# A lower bound for every wave function made of electron pairs in fixed orbitals: 10 electrons in 7 orbitals of nitrosamine with its N2–O bond stretched to 1.40 Å

Nitrosamine (H₂N₂O, SMILES NN=O, with its heavy atoms numbered from the left), with its N2–O bond stretched from 1.22 to 1.40 Å. It lies in the xy plane. Bond lengths in Å: N1–N2 1.31. We keep 10 electrons in 7 localized RHF/6-31G orbitals, and freeze the other 14. Filled in the mean field: 1 = σ(N1–N2), 2 = σ(N2–O), 3 = sp(N2), 4 = p(O), 5 = πz(N2–O). Empty: 6 = σ*(N2–O), 7 = σ*(N1–N2). Only h_pp and the Coulomb and exchange integrals are kept, as no others matter below.

H = Σ h_pq E_pq + ½ Σ (pq|rs) (E_pq E_rs − δ_qr E_ps), where E_pq = a†_p↑ a_q↑ + a†_p↓ a_q↓. It is defined by these rounded integrals, in units of 10 millihartree, with h_pq = h_qp and (pq|rs) = (qp|rs) = (rs|pq). Any others are zero.
h11 = −510, h22 = −579, h33 = −482, h44 = −473, h55 = −474, h66 = −490, h77 = −398
(11|11) = 82, (11|22) = 47, (11|33) = 51, (11|44) = 29, (11|55) = 33, (11|66) = 44, (11|77) = 74, (22|22) = 76, (22|33) = 51, (22|44) = 56, (22|55) = 56, (22|66) = 71, (22|77) = 49, (33|33) = 81, (33|44) = 31, (33|55) = 36, (33|66) = 49, (33|77) = 55, (44|44) = 77, (44|55) = 61, (44|66) = 61, (44|77) = 30, (55|55) = 61, (55|66) = 58, (55|77) = 34, (66|66) = 72, (66|77) = 46, (77|77) = 73
(12|12) = 2, (13|13) = 2, (15|15) = 1, (16|16) = 2, (17|17) = 19, (23|23) = 2, (24|24) = 3, (25|25) = 4, (26|26) = 21, (27|27) = 2, (35|35) = 2, (36|36) = 3, (37|37) = 4, (45|45) = 3, (46|46) = 3, (47|47) = 1, (56|56) = 3, (57|57) = 1, (67|67) = 2

Proved bounds are rounded outwards, the gaps between them come from the printed numbers, and a number after “at most” is rounded up. Means, estimates and other approximate numbers below are rounded one at a time, so a list of them can miss its exact total in the last digit, and one that shows as zero may just be small.

Let E be the lowest energy of 10 electrons among states in which each of these orbitals is either empty or doubly occupied (seniority zero). They include perfect pairing, the antisymmetrized geminal power and pair coupled cluster in these orbitals, so a lower bound on E limits the expectation value of H in any of those wave functions.

## Pairs as hard-core bosons

Let b_p = a_p↓ a_p↑ and N_p = b_p†b_p, which is 0 or 1. The b of different orbitals commute, and b_p b_p† = 1 − N_p. On these states
H = Σ_p (2 h_pp + (pp|pp)) N_p + Σ_{p<q} (4 (pp|qq) − 2 K_pq) N_p N_q + Σ_{p<q} K_pq (b_p†b_q + b_q†b_p),
with K_pq = (pq|pq). Count departures from the mean-field state Φ by x_i = 1 − N_i for its filled orbitals and x_a = N_a for its empty ones. Then the first two sums are
D = −2893 + 308 x1 + 264 x2 + 219 x3 + 173 x4 + 163 x5 + 160 x6 + 191 x7 + 184 x1x2 + 200 x1x3 + 116 x1x4 + 130 x1x5 − 172 x1x6 − 258 x1x7 + 200 x2x3 + 218 x2x4 + 216 x2x5 − 242 x2x6 − 192 x2x7 + 124 x3x4 + 140 x3x5 − 190 x3x6 − 212 x3x7 + 238 x4x5 − 238 x4x6 − 118 x4x7 − 226 x5x6 − 134 x5x7 + 180 x6x7

## A trial state

Moving a pair from i to a raises D by some Δ. If that were the only excitation, it would have the amplitude −t, with t = K/(Δ/2 + √(Δ²/4 + K²)), and would lower the energy by K t. These are the main ones.

| i → a | K | Δ | t | K t |
| --- | --- | --- | --- | --- |
| 1 → 6 | 2 | 296 | 0.007 | 0.01 |
| 1 → 7 | 19 | 241 | 0.0784 | 1.49 |
| 2 → 6 | 21 | 182 | 0.114 | 2.39 |
| 2 → 7 | 2 | 263 | 0.008 | 0.02 |
| 3 → 6 | 3 | 189 | 0.016 | 0.05 |
| 3 → 7 | 4 | 198 | 0.020 | 0.08 |
| 4 → 6 | 3 | 95 | 0.0315 | 0.09 |
| 4 → 7 | 1 | 246 | 0.004 | 0.00 |
| 5 → 6 | 3 | 97 | 0.031 | 0.09 |
| 5 → 7 | 1 | 220 | 0.0045 | 0.00 |

Tuning the amplitudes numerically for the lowest energy gives
ψ = exp(−0.01 b6†b1 − 0.08 b7†b1 − 0.11 b6†b2 − 0.01 b7†b2 − 0.01 b6†b3 − 0.02 b7†b3 − 0.03 b6†b4 − 0.02 b6†b5) Φ.
Summing exactly over its 18 configurations gives ⟨x⟩ ≈ (0.006, 0.012, 0.000, 0.001, 0.000, 0.013, 0.007). D has the mean −2889.02 and the hops −8.10, both rounded up, so E ≤ −2897.12.

## A nearly linear bound on D

The squares will need a positive multiple of each x, so first get rid of most of D's products. They are large, but they are nearly those of the square of the total charge. With y_i = −x_i and y_a = x_a, the sum Σ y is zero, so we may subtract (Σ λ_p y_p)(Σ y). That takes λ_p + λ_q from the coefficient of each y_p y_q, and λ_p from that of x_p, as x² = x. If every y_p y_q had the same coefficient, taking each λ to be half of it would remove them all. In general we tune the λ numerically for the best final bound, together with the bounds on the products that remain. That tuning allows the square of any combination of the b, or of the b†, and not only the simpler squares in the next section. Tuning the λ, with general squares and nothing rounded, reaches a lower bound of about −2897.17 (computed, not proved). With
λ = (93, 91, 107, 17, 33, 79, 101),
D = −2893 + 215 x1 + 173 x2 + 112 x3 + 156 x4 + 130 x5 + 81 x6 + 90 x7 + 6 x1x4 + 4 x1x5 − 64 x1x7 + 2 x2x3 + 110 x2x4 + 92 x2x5 − 72 x2x6 − 4 x3x6 − 4 x3x7 + 188 x4x5 − 142 x4x6 − 114 x5x6
Drop the positive products. Bound each negative one by its own x, using x_p (1 − x_q) ≥ 0:
−64 x1x7 ≥ −64 x1, −72 x2x6 ≥ −72 x2, −4 x3x6 ≥ −4 x3, −4 x3x7 ≥ −4 x3, −142 x4x6 ≥ −142 x4, −114 x5x6 ≥ −114 x5
That leaves
D ≥ −2893 + 151 x1 + 101 x2 + 104 x3 + 14 x4 + 16 x5 + 81 x6 + 90 x7

## Squares that vanish to first order

To first order in its amplitudes, a state like ψ is annihilated by B_i = b_i† + Σ_a t_ia b_a† and by B_a = b_a + Σ_i t_ia b_i. Subtract Σ z_p B_p†B_p from H. That removes the hop between i and a exactly if t_ia = K_ia/(z_i + z_a). The squares of the B also contain z_p x_p + r_p (1 − x_p), where r_p = Σ_q z_q t_pq², which we round up, and the r are what lowers the bound. A hop c between two filled or two empty orbitals becomes a square when |c| (x_p + x_q) is added, so that is taken from the x too. The z should be as large as all this allows. Subtracting μ Σ y trades the filled orbitals' coefficients against the empty ones'. The numerically tuned value μ = 38 leaves room for
z = (184.4, 129.1, 136.1, 46.1, 44.3, 43.4, 51.6)
B1 = b1† + (2/227.8) b6† + (19/236) b7†
B2 = b2† + (21/172.5) b6† + (2/180.7) b7†
B3 = b3† + (3/179.5) b6† + (4/187.7) b7†
B4 = b4† + (3/89.5) b6† + (1/97.7) b7†
B5 = b5† + (3/87.7) b6† + (1/95.9) b7†
B6 = b6 + (2/227.8) b1 + (21/172.5) b2 + (3/179.5) b3 + (3/89.5) b4 + (3/87.7) b5
B7 = b7 + (19/236) b1 + (2/180.7) b2 + (4/187.7) b3 + (1/97.7) b4 + (1/95.9) b5

The squares' cross terms also change the hops between two filled or two empty orbitals, to c = K_pq − Σ_s z_s t_ps t_qs. The table below adds up their unrounded sizes for each orbital, and rounds up. The c are about
1.91 for 1–2, 1.91 for 1–3, −0.06 for 1–4, 0.94 for 1–5, 1.90 for 2–3, 2.82 for 2–4, 3.81 for 2–5, −0.04 for 3–4, 1.96 for 3–5, 2.94 for 4–5, 1.62 for 6–7

| orbital | coefficient of x, with μ | z | r | sizes of its leftover hops | what is left |
| --- | --- | --- | --- | --- | --- |
| 1 | 189 | 184.4 | 0.338 | 4.82 | 0.118 |
| 2 | 139 | 129.1 | 0.65 | 10.44 | 0.11 |
| 3 | 142 | 136.1 | 0.036 | 5.81 | 0.126 |
| 4 | 52 | 46.1 | 0.055 | 5.86 | 0.095 |
| 5 | 54 | 44.3 | 0.057 | 9.67 | 0.087 |
| 6 | 43 | 43.4 | 2.07 | 1.62 | 0.05 |
| 7 | 52 | 51.6 | 1.283 | 1.62 | 0.063 |

No leftover is negative. Hence E ≥ −2893 − 0.338 − 0.65 − 0.036 − 0.055 − 0.057 − 2.07 − 1.283 = −2897.489.

The lower bound is at most 0.37 below the upper bound. Evaluating each nonnegative part in ψ shows where that slack lies.

| part | slack |
| --- | --- |
| the squares for the filled orbitals | 0.04 |
| the squares for the empty orbitals | 0.03 |
| the squares for the leftover hops | 0.27 |
| the products that were dropped or bounded | 0.02 |
| the leftover terms in x, and rounding | 0.01 |

## Putting the other hops to work

A hop K between two filled or two empty orbitals was paid for by the plain square of b_p + b_q or its adjoint, which doesn't vanish on ψ. Use the square of B_p + B_q instead. It pays for part of the main hops as well, and should win back up to about K Σ_s (t_ps + t_qs)².

| hop | K | estimated gain |
| --- | --- | --- |
| 1–2 | 2 | 0.05 |
| 1–3 | 2 | 0.02 |
| 1–5 | 1 | 0.01 |
| 2–3 | 2 | 0.04 |
| 2–4 | 3 | 0.07 |
| 2–5 | 4 | 0.10 |
| 3–5 | 2 | 0.01 |
| 4–5 | 3 | 0.02 |
| 6–7 | 2 | 0.06 |

Do this for 1–2, 1–3, 1–5, 2–3, 2–4, 2–5, 3–5, 4–5 and 6–7. So subtract Σ Z_pq B_p†B_q, where the matrix Z has z on its diagonal and these K off it, and is positive definite. The amplitudes must now solve Σ_j Z_ij t_ja + Σ_b t_ib Z_ba = K_ia, and r_p = Σ t_pq Z_qs t_sp. With μ = 34, take
z = (185, 135.1, 137.7, 47.7, 49.7, 48.5, 56.8)
B1 = b1† + 0.0067 b6† + 0.0783 b7†
B2 = b2† + 0.1131 b6† + 0.0079 b7†
B3 = b3† + 0.0144 b6† + 0.0195 b7†
B4 = b4† + 0.0267 b6† + 0.0086 b7†
B5 = b5† + 0.0246 b6† + 0.0073 b7†
B6 = b6 + 0.0067 b1 + 0.1131 b2 + 0.0144 b3 + 0.0267 b4 + 0.0246 b5
B7 = b7 + 0.0783 b1 + 0.0079 b2 + 0.0195 b3 + 0.0086 b4 + 0.0073 b5

The squares' cross terms also change the hops between two filled or two empty orbitals, to c = K_pq − Z_pq − Σ t_ps Z_su t_uq. The table below adds up their unrounded sizes for each orbital, and rounds up. The c are about
−0.09 for 1–2, −0.09 for 1–3, −0.05 for 1–4, −0.04 for 1–5, −0.09 for 2–3, −0.15 for 2–4, −0.14 for 2–5, −0.03 for 3–4, −0.03 for 3–5, −0.04 for 4–5, −0.31 for 6–7

| orbital | coefficient of x, with μ | z | r | sizes of its leftover hops | what is left |
| --- | --- | --- | --- | --- | --- |
| 1 | 185 | 185 | 0.353 | 0.28 | 0.073 |
| 2 | 135 | 135.1 | 0.628 | 0.48 | 0.048 |
| 3 | 138 | 137.7 | 0.033 | 0.25 | 0.083 |
| 4 | 48 | 47.7 | 0.04 | 0.27 | 0.07 |
| 5 | 50 | 49.7 | 0.034 | 0.25 | 0.084 |
| 6 | 47 | 48.5 | 1.886 | 0.32 | 0.066 |
| 7 | 56 | 56.8 | 1.214 | 0.32 | 0.094 |

No leftover is negative. Rounding the amplitudes leaves hops between filled and empty orbitals whose sizes add up to at most 0.043. Hence E ≥ −2893 − 0.353 − 0.628 − 0.033 − 0.04 − 0.034 − 1.886 − 1.214 − 0.043 = −2897.231.

The lower bound is at most 0.12 below the upper bound. Evaluating each nonnegative part in ψ shows where that slack lies.

| part | slack |
| --- | --- |
| the squares for the filled orbitals | 0.02 |
| the squares for the empty orbitals | 0.02 |
| the squares for the leftover hops | 0.01 |
| the products that were dropped or bounded | 0.02 |
| the leftover terms in x, and rounding | 0.05 |

## Testing a natural-orbital functional

Piris's functional PNOF7 prescribes the means of x_p x_q and b_p†b_q directly, without a wave function. Pair the orbitals as 1–7 and 2–6, and let φ_p = √(⟨x_p⟩(1 − ⟨x_p⟩)). The two orbitals of a pair are excited together, with ⟨b_i†b_a⟩ = −φ_i. Orbitals of different pairs are excited independently, and yet have ⟨b_p†b_q⟩ = −φ_p φ_q. With ⟨x⟩ = 0.007 and 0.014 for the pairs, which is near its minimum, and 0 for any other orbital, its energy is about −2897.02. That is above the proved bound, so this test doesn't rule these means out.

## Result

So, rounding outwards, −2897.24 ≤ E ≤ −2897.12 is proved for this Hamiltonian. The window is 0.12 wide (about 1.2 millihartree), against the 4.12 by which the upper bound lies below the mean-field determinant. Diagonalizing in floating point gives E ≈ −2897.15, which isn't part of the proof.